Consistent marginals for the spin-(½, 3/2) Heisenberg chain

Each cell n ∈ ℤ has spins aₙ and bₙ of lengths ½ and 3/2 (ħ = 1), and

H = Σₙ [aₙ·bₙ + bₙ·aₙ₊₁].

Bound the ground-state energy per cell, e, by requiring a cluster's density matrix to look translation invariant.

Gaps and percentages come from the printed, rounded numbers, unless stated otherwise.

On the consecutive sites a₁, b₁, a₂, b₂, a₃, b₃ (written a₁…b₃), sharing each term equally among its copies gives

K = (1/3) (a₁·b₁ + a₂·b₂ + a₃·b₃) + (1/2) (b₁·a₂ + b₂·a₃),

whose translates add up to H. The lowest sectors of K begin at −1.800 for total spin 1 (21 multiplets), −1.946 for 2 (25) and −2.06834 for 3 (20). So e ≥ −2.0684 (bounds are verified and rounded outwards). Averaged over translations, the true state has the same reduced density matrix (marginal) on a₁…b₂ and a₂…b₃, and minimizing ⟨K⟩ under that condition raises the bound to −1.9716. To see what matters, each row below requires one more operator to have the same mean on all its copies in the cluster. Each was picked for its gain and simplicity, from up to 13 tried at that step.

operator | copies' means in the previous optimal density matrix | e ≥ | part of the full gain so far | lost if only this row is dropped (from unrounded values)
aₙ·bₙ | −1.24, −0.81, −0.89 | −1.9828 | 88% | 78%
aₙ·bₙ₊₁ | −0.85, −0.57 | −1.9773 | 94% | 11%
bₙ·bₙ₊₁ | 2.099, 2.173 | −1.9717 | 99.9% | 6%

The multipliers of these conditions add terms that cancel between translates. Rounded, they give the certificate

K′ = 0.06 a₁·b₁ + 0.48 a₂·b₂ + 0.46 a₃·b₃ + 0.5 b₁·a₂ + 0.5 b₂·a₃ − 0.06 a₁·b₂ + 0.06 a₂·b₃ − 0.1 b₁·b₂ + 0.1 b₂·b₃.

The lowest sectors of K′ begin at −1.97835 for total spin 2, −1.972 for 3 and −1.958 for 4. So e ≥ −1.9784. The last row's −1.9717 uses the multipliers before rounding, and the full −1.9716 uses all the conditions, in separate certificates.

Matrix-product states of bond dimension χ give e ≤ −1.9643 (χ = 2), −1.96714 (χ = 4) and −1.96723 (χ = 8 to 32). The best product state found has −1.50000, so the correlation energy is about 0.46723. The table's three lower bounds impose no condition, equal means for the terms of H, and equal marginals. The gap from the third to −1.96723 is given relative to the correlation energy.

best cluster tried of each length | states | no condition | terms of H | marginals | gap | time
b₁a₂b₂ | 32 | −2 | −2 | −2 | 7.0% | 0.02 s
a₁…b₂ | 64 | −2.136 | −2 | −2 | 7.0% | 0.04 s
b₁…b₃ | 256 | −1.985 | −1.984 | −1.983 | 3.4% | 0.1 s
a₁…b₃ | 512 | −2.0684 | −1.9828 | −1.9716 | 0.94% | 0.2 s
b₁…b₄ | 2048 | −1.979 | −1.9760 | −1.96796 | 0.16% | 0.4 s
a₁…b₄ | 4096 | −2.040 | −1.9756 | −1.96795 | 0.15% | 1 s

Hence −1.96795 ≤ e ≤ −1.96723. The lower bound comes from the marginals on a₁…b₄, by a separate certificate that is not printed. On a₁…b₄, operators outside H close 91% of the gap left at −1.9756.

uncertified mean | optimum on 6 spins | on 8 | trial state
aₙ·bₙ | −0.986 | −0.984 | −0.984
bₙ·aₙ₊₁ | −0.986 | −0.984 | −0.984
aₙ·bₙ₊₁ | −0.599 | −0.556 | −0.546
bₙ·bₙ₊₁ | 2.114 | 2.089 | 2.082

The optimum has entropy 2.81 bits on a₁…b₃ but 2.98 on a₁…b₂, a drop that no translation-invariant state can have. On a₁…b₄ the drop is 0.32 bits.